Slowest relaxation of a stirred mixture of 3 species

N particles react by
2A ⇌ 2B, k = 18 forward, 2 back
A + C ⇌ 2B, k = 6 forward, 2 back
2B ⇌ B + C, k = 1 forward, 1 back
B + C ⇌ 2C, k = 1 forward, 1 back
at rates k·nn′/N, or k·n(n − 1)/N for like reactants. Bound the master equation's least nonzero decay rate Δ, over all compositions, as N → ∞.

All bounds are rounded outwards (lower ones down, upper ones up). The percentage width comes from the printed bounds.

Write dp/dt = −Hp/N. Detailed balance holds at A:B:C = 1:3:3, so H is similar to a sum of positive terms hᵢⱼ, one for each pair of particles. Two particles: H = [[36,0,−4,0,0], [0,6,−4,0,0], [−36,−6,10,−1,0], [0,0,−2,2,−2], [0,0,0,−1,2]] on AA,AC,BB,BC,CC; and H = 0 on any other pair. So a pair term has norm at most 40.792.

Upper bounds. The fractions obey a′ = −36a² − 6ac + 6b², b′ = 36a² + 12ac − 9b² + c², c′ = −6ac + 3b² − c². Near an equilibrium, linear observables are eigenfunctions up to an error of order 1/√N, so each nonzero eigenvalue x of the linearized dynamics is at least Δ. Its matrix is minus the Jacobian. For example, by composition A:B:C,
1:3:3 has [[90,−36,6], [−108,54,−18], [18,−18,12]]/7, x(7x² − 156x + 324) = 0, so Δ ≤ (78 − 6√106)/7 ≤ 2.319.

Lower bounds. H² sums products of pair terms that coincide (≥ 0), share one particle (T) or are disjoint (R ≥ 0). If T + tR ≥ κH for n particles and some fixed t, averaging over the n-subsets of N particles gives T + tR(n − 3)/(N − 3) ≥ κH(N − 2)/(n − 2). For large N the left side is at most H², so Δ ≥ κ/(n − 2). For n = 3, κ is the least generalized eigenvalue away from the zero mode. On the class of connected states on which H acts:
AAA,AAB,AAC,ABB,ABC,ACC,BBB,BBC,BCC,CCC: H = [[108,0,0,−4,0,0,0,0,0,0], [0,36,0,0,0,0,−12,0,0,0], [0,0,48,−4,0,0,0,−4,0,0], [−108,0,−12,10,−1,0,0,0,0,0], [0,0,0,−2,8,−2,−12,0,0,0], [0,0,0,0,−1,14,0,−4,0,0], [0,−36,0,0,−6,0,30,−2,0,0], [0,0,−36,0,0,−12,−6,14,−4,0], [0,0,0,0,0,0,0,−4,6,−6], [0,0,0,0,0,0,0,0,−2,6]], T = [[7776,0,0,−288,0,0,0,0,0,0], [0,288,0,0,48,0,−240,16,0,0], [0,0,936,−168,0,0,24,−64,8,0], [−7776,0,−504,312,−6,0,12,48,0,0], [0,288,0,−12,72,−36,−264,24,0,0], [0,0,0,0,−18,120,36,−48,8,0], [0,−720,72,12,−132,36,606,−64,6,0], [0,144,−576,144,36,−144,−192,130,−48,18], [0,0,72,0,0,24,18,−48,42,−48], [0,0,0,0,0,0,0,6,−16,30]], κ = −12.48
That proves nothing.

Lower bounds on Δ as n grows. Knabe's version uses only the n-particle gap ε and the pair term's norm, and the other columns are κ/(n − 2):
n | largest matrix | gap ε of H ≥ | Knabe (ε − 40.792)/(n − 2) | t = 0 | t = 1 | t = 100 | seconds
3 | 10 | 2.397 | none | fails (≈ −12) | fails (≈ −12) | fails (≈ −12) | 0.01
4 | 15 | 4.458 | none | fails (≈ −4.2) | fails (≈ −3.5) | 0.537 | 0.01
5 | 21 | 6.663 | none | fails (≈ −2.2) | fails (≈ −1.5) | 2.03 | 0.01
7 | 36 | 11.37 | none | fails (≈ −0.78) | 0.00507 | 2.21 | 0.02
10 | 66 | 18.56 | none | 0.0731 | 0.878 | 2.267 | 0.03
15 | 136 | 30.36 | none | 0.656 | 1.45 | 2.290 | 0.08
25 | 351 | 53.68 | 0.560 | 1.08 | 1.84 | 2.303 | 0.7

So 2.303 ≤ Δ ≤ 2.319, a width of 0.69% of the upper bound. A worst state (uncertified) at n = 25, t = 100 has mean composition 15:42:43%, against 14:43:43% for the best equilibrium above.